Lowest level of a hexomino with attractive walls

· A · ·
· B C D
E F · ·

In the union of these 6 unit squares, a particle has the energy ∫|∇ψ|² + ∮αψ², so that ∂ψ/∂n + αψ = 0 on the boundary. Here α = −0.5 on every wall. Bound the lowest eigenvalue λ, in the continuum. How does λ respond to a change of one wall?

Bounds are rounded outwards (lower ones down, upper ones up). Gaps come from the printed bounds.

A constant ψ gives λ ≤ (−0.5×14)/6 = −7/6. Along a straight run of squares, the energy per unit probability is at least the lowest level of an interval with the same length and end coefficients.

direction | runs | length | α at the ends | level ≥
along x | A | 1 | −0.5, −0.5 | −1.0892
along x | BCD | 3 | −0.5, −0.5 | −0.4358
along x | EF | 2 | −0.5, −0.5 | −0.5956
along y | ABF | 3 | −0.5, −0.5 | −0.4358
along y | C, D, E | 1 | −0.5, −0.5 | −1.0892

No square's two runs are cheaper than E's, so slicing gives λ ≥ −1.6848.

From above, try a piecewise bilinear ψ with these corner values:

 · 16 16  ·  ·
 · 11 10 13 20
17 10  9 13 20
17 12 14  ·  ·

Summed over A to F, ∫|∇ψ|² = (184 + 12 + 76 + 294 + 226 + 84)/6 = 146 and ∫ψ² = (6412 + 3606 + 4594 + 9948 + 7168 + 4596)/36 = 1009. The integral of ψ² is 2922 where α = −0.5. So λ ≤ −1315/1009 ≤ −1.303.

Hersch's method gives each shared edge its own number p, and adds p∫ψ² over that edge to the energy on one side and −p∫ψ² on the other, which changes nothing in total. Each square then separates into intervals with these Robin coefficients at their ends (α at walls), and λ is at least the lowest square's level. The table gives each interval's two coefficients and its ground state, with rounded constants and coordinates measured within the square, and adds up the exact levels, each rounded down.

square | x ends: ground state | y ends: ground state | level ≥
A | (−0.5, −0.5): cosh(1.04x − 0.52) | (0.395, −0.5): cosh(0.560y + 0.88) | −1.0892 − 0.3133 = −1.4025
B | (−0.5, −0.175): cosh(0.865(1−x) − 0.21) | (−0.216, −0.395): cosh(0.808y − 0.27) | −0.7480 − 0.6533 = −1.4013
C | (0.175, −0.395): cosh(0.558x + 0.32) | (−0.5, −0.5): cosh(1.04y − 0.52) | −0.3116 − 1.0892 = −1.4008
D | (0.395, −0.5): cosh(0.560x + 0.88) | (−0.5, −0.5): cosh(1.04y − 0.52) | −0.3133 − 1.0892 = −1.4025
E | (−0.5, 0.395): cosh(0.560(1−x) + 0.88) | (−0.5, −0.5): cosh(1.04y − 0.52) | −0.3133 − 1.0892 = −1.4025
F | (−0.395, −0.5): cosh(0.985x − 0.42) | (−0.5, 0.216): cosh(0.657(1−y) + 0.34) | −0.9697 − 0.4318 = −1.4015

Hence λ ≥ −1.4025, set by A, D and E. Subdividing tightens this. Each row below uses the optimal p on its grid for the lower bound, and Rayleigh–Ritz with piecewise biquadratic functions for the upper one. Graded parts grow as 1:3:5:… from both ends.

parts per side | numbers p | functions | lower | upper | gap/(−upper) | time
1 | 5 | 39 | −1.4020 | −1.3972 | 0.34% | 8 ms
2 equal | 34 | 125 | −1.3993 | −1.3976 | 0.12% | 10 ms
4 graded | 164 | 441 | −1.39830 | −1.39783 | 0.034% | 20 ms
8 graded | 712 | 1649 | −1.39798 | −1.39785 | 0.0093% | 60 ms
16 graded | 2960 | 6369 | −1.397893 | −1.397861 | 0.0023% | 0.3 s

With a single wall changed, the same two methods give these enclosures of λ, for seven of the ten walls.

wall | α | lower | upper
top of CD | −0.5 → 0 | −1.309 | −1.308
left of AB | −0.5 → 0 | −1.315 | −1.314
bottom of CD | −0.5 → 0 | −1.309 | −1.308
right of F | −0.5 → 0 | −1.352 | −1.351
right of D | −0.5 → 0 | −1.333 | −1.331
left of E | −0.5 → 0 | −1.344 | −1.343
bottom of EF | −0.5 → 0 | −1.326 | −1.325